A sum of squares for six Majorana fermions with seven couplings

The γᵢ are Hermitian, with γᵢγⱼ + γⱼγᵢ = 2δᵢⱼ, and act on 8 states, of both fermion parities. A string is a Hermitian product such as iγ₁γ₂, and squares to 1. Enclose the lowest eigenvalue E₀ of
  (a) H = 2iγ₁γ₃ + iγ₂γ₅ − 2γ₁γ₂γ₄γ₅ + γ₁γ₂γ₄γ₆ − 3γ₁γ₃γ₄γ₅ − γ₁γ₄γ₅γ₆ + 3γ₂γ₃γ₅γ₆
  (b) H = iγ₁γ₃ − 2iγ₂γ₅ − 2γ₁γ₂γ₄γ₅ + 2γ₁γ₂γ₄γ₆ + 2γ₁γ₃γ₄γ₅ − 2γ₁γ₄γ₅γ₆ + γ₂γ₃γ₅γ₆

Bounds are rounded outwards (lower ones down, upper ones up). Unless stated otherwise, percentages come from the rounded numbers as printed.

(a) Giving each term its own lowest eigenvalue, E₀ ≥ −13. The aim is to write the energy as a constant plus squares A†A, whose means cannot be negative. Take
  A₁ = iγ₂γ₅ + 9γ₁γ₂γ₄γ₅ − 2iγ₄γ₅ − 4iγ₂γ₃γ₄γ₅ + 6γ₁γ₃γ₄γ₆
    A₁†A₁ = 138 + 18iγ₁γ₄ + 12iγ₁γ₂γ₃γ₄γ₅γ₆ + 36iγ₁γ₂ + 72iγ₁γ₃ + 108γ₂γ₃γ₅γ₆
  A₂ = 4 + iγ₂γ₅ − 2γ₁γ₂γ₄γ₅ + γ₁γ₂γ₄γ₆ − 3γ₁γ₃γ₄γ₅ − γ₁γ₄γ₅γ₆ + iγ₂γ₃γ₄γ₅
    A₂†A₂ = 33 + 8iγ₂γ₅ − 16γ₁γ₂γ₄γ₅ + 8γ₁γ₂γ₄γ₆ − 24γ₁γ₃γ₄γ₅ − 8γ₁γ₄γ₅γ₆ − 4iγ₁γ₄ + 4iγ₁γ₃ + 6γ₂γ₃γ₅γ₆ − 6iγ₁γ₂
Let W = A₁†A₁ + 6A₂†A₂, and compare it with the energy term by term:
operator | coefficient in W | in 48H
iγ₁γ₃ | 72 + 6·4 = 96 | 96
iγ₂γ₅ | 6·8 = 48 | 48
γ₁γ₂γ₄γ₅ | 6·(−16) = −96 | −96
γ₁γ₂γ₄γ₆ | 6·8 = 48 | 48
γ₁γ₃γ₄γ₅ | 6·(−24) = −144 | −144
γ₁γ₄γ₅γ₆ | 6·(−8) = −48 | −48
γ₂γ₃γ₅γ₆ | 108 + 6·6 = 144 | 144
iγ₁γ₄ | 18 + 6·(−4) = −6 | 0
iγ₁γ₂γ₃γ₄γ₅γ₆ | 12 | 0
iγ₁γ₂ | 36 + 6·(−6) = 0 | 0
1 | 138 + 6·33 = 336 | 0
So 48H = W − 336 + 6iγ₁γ₄ − 12iγ₁γ₂γ₃γ₄γ₅γ₆. As ⟨W⟩ ≥ 0 and no string's mean exceeds 1 in size, E₀ ≥ (−336 − 6 − 12)/48 = −59/8 = −7.375.

For an upper bound, start from the uniform mixture with γ₁γ₃γ₄γ₅ = 1, γ₂γ₃γ₅γ₆ = −1. With c = cos θ and s = sin θ, U = exp(iθG/2) has U†PU = cP + i·sPG if P anticommutes with G. Apply U in turn for
  G = iγ₂γ₃, c₁ = 21/29, s₁ = −20/29
  G = γ₁γ₂γ₅γ₆, c₂ = 15/17, s₂ = −8/17
  G = iγ₃γ₆, c₃ = 24/25, s₃ = 7/25
  G = γ₁γ₂γ₃γ₄, c₄ = 24/25, s₄ = −7/25
Only products of the fixed strings have nonzero means in the starting state, so ⟨iγ₁γ₃⟩ = s₂c₃ = −192/425, ⟨iγ₂γ₅⟩ = c₁c₃s₄ = −3528/18125, ⟨γ₁γ₂γ₄γ₅⟩ = −s₁c₂c₄ = 288/493, ⟨γ₁γ₂γ₄γ₆⟩ = c₁c₂c₃c₄ = 36288/61625, ⟨γ₁γ₃γ₄γ₅⟩ = c₁c₃c₄ = 12096/18125, ⟨γ₁γ₄γ₅γ₆⟩ = c₁s₃ = 147/725, ⟨γ₂γ₃γ₅γ₆⟩ = −c₂ = −15/17. This gives ⟨H⟩ = 2·(−192/425) − 3528/18125 − 2·(288/493) + 36288/61625 − 3·(12096/18125) − 147/725 + 3·(−15/17) ≤ −6.5295.

Hence −7.375 ≤ E₀ ≤ −6.5295, a gap of 13% of the trial energy's depth below the spectrum's mean (at 0). Numerically (uncertified) E₀ ≈ −7.2652, so the upper bound has 87% of the slack. Of the unrounded lower bound's slack in the ground state, in shares rounded to add up, the squares in turn hold 27%, 57%, and the leftover terms 16%.

(b) Term by term, E₀ ≥ −12. Take
  A₁ = 3 + iγ₁γ₃ + 3γ₂γ₃γ₅γ₆
    A₁² = 19 + 6iγ₁γ₃ + 18γ₂γ₃γ₅γ₆
  A₂ = 10 + 2iγ₁γ₃ − 6γ₁γ₂γ₄γ₅ + 6γ₁γ₂γ₄γ₆ − 3γ₁γ₄γ₅γ₆
    A₂² = 185 + 40iγ₁γ₃ − 120γ₁γ₂γ₄γ₅ + 120γ₁γ₂γ₄γ₆ − 60γ₁γ₄γ₅γ₆
  A₃ = 3γ₅ + 2iγ₂ − 2γ₁γ₃γ₄ − γ₁γ₄γ₆
    A₃†A₃ = 18 − 12iγ₂γ₅ + 12γ₁γ₃γ₄γ₅ − 6γ₁γ₄γ₅γ₆
Let W = 10A₁² + 3A₂² + 30A₃†A₃:
operator | in W | in 180H
iγ₁γ₃ | 10·6 + 3·40 = 180 | 180
iγ₂γ₅ | 30·(−12) = −360 | −360
γ₁γ₂γ₄γ₅ | 3·(−120) = −360 | −360
γ₁γ₂γ₄γ₆ | 3·120 = 360 | 360
γ₁γ₃γ₄γ₅ | 30·12 = 360 | 360
γ₁γ₄γ₅γ₆ | 3·(−60) + 30·(−6) = −360 | −360
γ₂γ₃γ₅γ₆ | 10·18 = 180 | 180
1 | 10·19 + 3·185 + 30·18 = 1285 | 0
So 180H = W − 1285. As ⟨W⟩ ≥ 0, E₀ ≥ −257/36 ≥ −7.1389.

For an upper bound, start from the state with iγ₁γ₄ = iγ₂γ₅ = 1, iγ₃γ₆ = −1. Apply U in turn for
  G = iγ₂γ₃, c₁ = 21/29, s₁ = −20/29
  G = iγ₂γ₆, c₂ = 15/17, s₂ = 8/17
  G = γ₁γ₂γ₅γ₆, c₃ = 40/41, s₃ = −9/41
Then ⟨iγ₁γ₃⟩ = s₃ = −9/41, ⟨iγ₂γ₅⟩ = c₁c₂ = 315/493, ⟨γ₁γ₂γ₄γ₅⟩ = c₁c₂c₃ = 12600/20213, ⟨γ₁γ₂γ₄γ₆⟩ = s₁c₃ = −800/1189, ⟨γ₁γ₃γ₄γ₅⟩ = s₁ = −20/29, ⟨γ₁γ₄γ₅γ₆⟩ = c₁s₂c₃ = 6720/20213, ⟨γ₂γ₃γ₅γ₆⟩ = −c₃ = −40/41. This gives ⟨H⟩ = −9/41 − 2·(315/493) − 2·(12600/20213) + 2·(−800/1189) + 2·(−20/29) − 2·(6720/20213) − 40/41 ≤ −7.1096.

Hence −7.1389 ≤ E₀ ≤ −7.1096, a gap of 0.41% of the trial energy's depth below the spectrum's mean (at 0). Numerically E₀ ≈ −7.1204, so the lower bound has 63% of the slack. The squares hold 37%, 59%, 4%.